Barta and Temple with polynomials for a Coulomb-plus-quadratic potential in a ball

(a) A particle in the unit ball, with ψ = 0 on the boundary, has H = −∇² + V with V = 1/r − 12r² (ħ²/2m = 1). E₀ is its lowest energy. Enclose E₀.
(b) As in (a), with V = 3/r − 12r².

Bounds are rounded outwards (lower ones down, upper ones up), the second level without V is rounded down, and energy variances are rounded up. Gaps and percentages come from the rounded numbers as printed.

(a) The ground state has no node, so work among radial states. Here ∇²ψ = ψ″ + 2ψ′/r, with weight r².

If ψ > 0 inside, Barta's inequality gives E₀ ≥ inf U, where U = Hψ/ψ.

For ψ = (1 − r)(1 + r) = 1 − r², Hψ = 1/r + 6 − r − 12r² + 12r⁴, and
  r(1 − r)(1 + r)(U − 13/2) = 1 − r/2 − r² − 11r³/2 + 12r⁵ = (r − 3/5)²(346/125 + 373r/50 + 72r²/5 + 12r³) + 11/3125 + 17r/125 ≥ 0
so E₀ ≥ 13/2 = 6.5.

Without V the second level of this sector is 4π² > 39. As
  r(V + 11) = 1 + 11r − 12r³ = (1 − r)(1 + 12r + 12r²) ≥ 0
H's second level is E₁ ≥ 39 − 11 = 28 = ρ. If E₁ ≥ ρ, then (H − E₀)(H − ρ) ≥ 0, so a state of mean energy η < ρ and variance σ² gives Temple's bounds η − σ²/(ρ − η) ≤ E₀ ≤ η.

For ψ = 1 + r/2 − 5r²/2 + r³, (H − 9)ψ = 13/2 − 19r + 23r²/2 − 15r³ + 30r⁴ − 12r⁵. Averaging over the normalized measure, ⟨rⁿ⟩ = 3/(n + 3). Then
  ‖ψ‖² = ⟨1 + r − 19r²/4 − r³/2 + 29r⁴/4 − 5r⁵ + r⁶⟩ = 1 + 3/4 − 57/20 − 1/4 + 87/28 − 15/8 + 1/3 = 181/840
  (ψ, (H − 9)ψ) = ⟨13/2 − 63r/4 − 57r²/4 + 179r³/4 − 101r⁴/4 + 52r⁵ − 96r⁶ + 60r⁷ − 12r⁸⟩ = 13/2 − 189/16 − 171/20 + 179/8 − 303/28 + 39/2 − 32 + 18 − 36/11 = −503/6160
  ‖(H − 9)ψ‖² = ⟨169/4 − 247r + 1021r²/2 − 632r³ + 4369r⁴/4 − 1641r⁵ + 1371r⁶ − 1176r⁷ + 1260r⁸ − 720r⁹ + 144r¹⁰⟩ = 169/4 − 741/4 + 3063/10 − 316 + 13107/28 − 4923/8 + 457 − 1764/5 + 3780/11 − 180 + 432/13 = 8803/8008
so η = 9 + (−503/6160)/(181/840) = 34329/3982 and σ² = (8803/8008)/(181/840) − (1509/3982)² < 4.96. Thus E₀ ≥ 34329/3982 − 4.96/(28 − 34329/3982) > 8.365.

So 8.365 ≤ E₀ ≤ 8.622, a gap of 2.5% of the kinetic energy (10.2). Numerically (uncertified) E₀ ≈ 8.5454. On the same scale the lower bounds 6.500 and 8.365 miss it by 20% and 1.8%, and the upper by 0.75%.

(b) For ψ = (1 − r)(1 + 2r) = 1 + r − 2r², Hψ = 1/r + 15 − 6r − 12r² − 12r³ + 24r⁴, and
  r(1 − r)(1 + 2r)(U − 31/3) = 1 + 14r/3 − 49r²/3 + 26r³/3 − 12r⁴ + 24r⁵ = r(r − 5/8)²(523/24 + 18r + 24r²) + (31/8)(r − 1/2)² + 1/32 + 15r/512 ≥ 0
so E₀ ≥ 31/3 > 10.33.

As
  r(V + 9) = 3 + 9r − 12r³ = (1 − r)(3 + 12r + 12r²) ≥ 0
H's second level is E₁ ≥ 39 − 9 = 30 = ρ.

For ψ = 1 + 2r − 5r² + 2r³, (H − 13)ψ = −1/r + 23 − 65r + 59r² − 50r³ + 60r⁴ − 24r⁵. Averaging over the normalized measure, ⟨rⁿ⟩ = 3/(n + 3). Then
  ‖ψ‖² = ⟨1 + 4r − 6r² − 16r³ + 33r⁴ − 20r⁵ + 4r⁶⟩ = 1 + 3 − 18/5 − 8 + 99/7 − 15/2 + 4/3 = 79/210
  (ψ, (H − 13)ψ) = ⟨−1/r + 21 − 14r − 188r² + 439r³ − 465r⁴ + 464r⁵ − 448r⁶ + 240r⁷ − 48r⁸⟩ = −3/2 + 21 − 21/2 − 564/5 + 439/2 − 1395/7 + 174 − 448/3 + 72 − 144/11 = −23/2310
  ‖(H − 13)ψ‖² = ⟨1/r² − 46/r + 659 − 3108r + 7039r² − 10090r³ + 12789r⁴ − 14804r⁵ + 12700r⁶ − 8832r⁷ + 6000r⁸ − 2880r⁹ + 576r¹⁰⟩ = 3 − 69 + 659 − 2331 + 21117/5 − 5045 + 5481 − 11103/2 + 12700/3 − 13248/5 + 18000/11 − 720 + 1728/13 = 12527/4290
so η = 13 + (−23/2310)/(79/210) = 11274/869 and σ² = (12527/4290)/(79/210) − (23/869)² < 7.77. Thus E₀ ≥ 11274/869 − 7.77/(30 − 11274/869) > 12.51.

So 12.51 ≤ E₀ ≤ 12.98, a gap of 4.4% of the kinetic energy (10.7). Numerically (uncertified) E₀ ≈ 12.785. On the same scale the lower bounds 10.33 and 12.51 miss it by 23% and 2.6%, and the upper by 1.8%.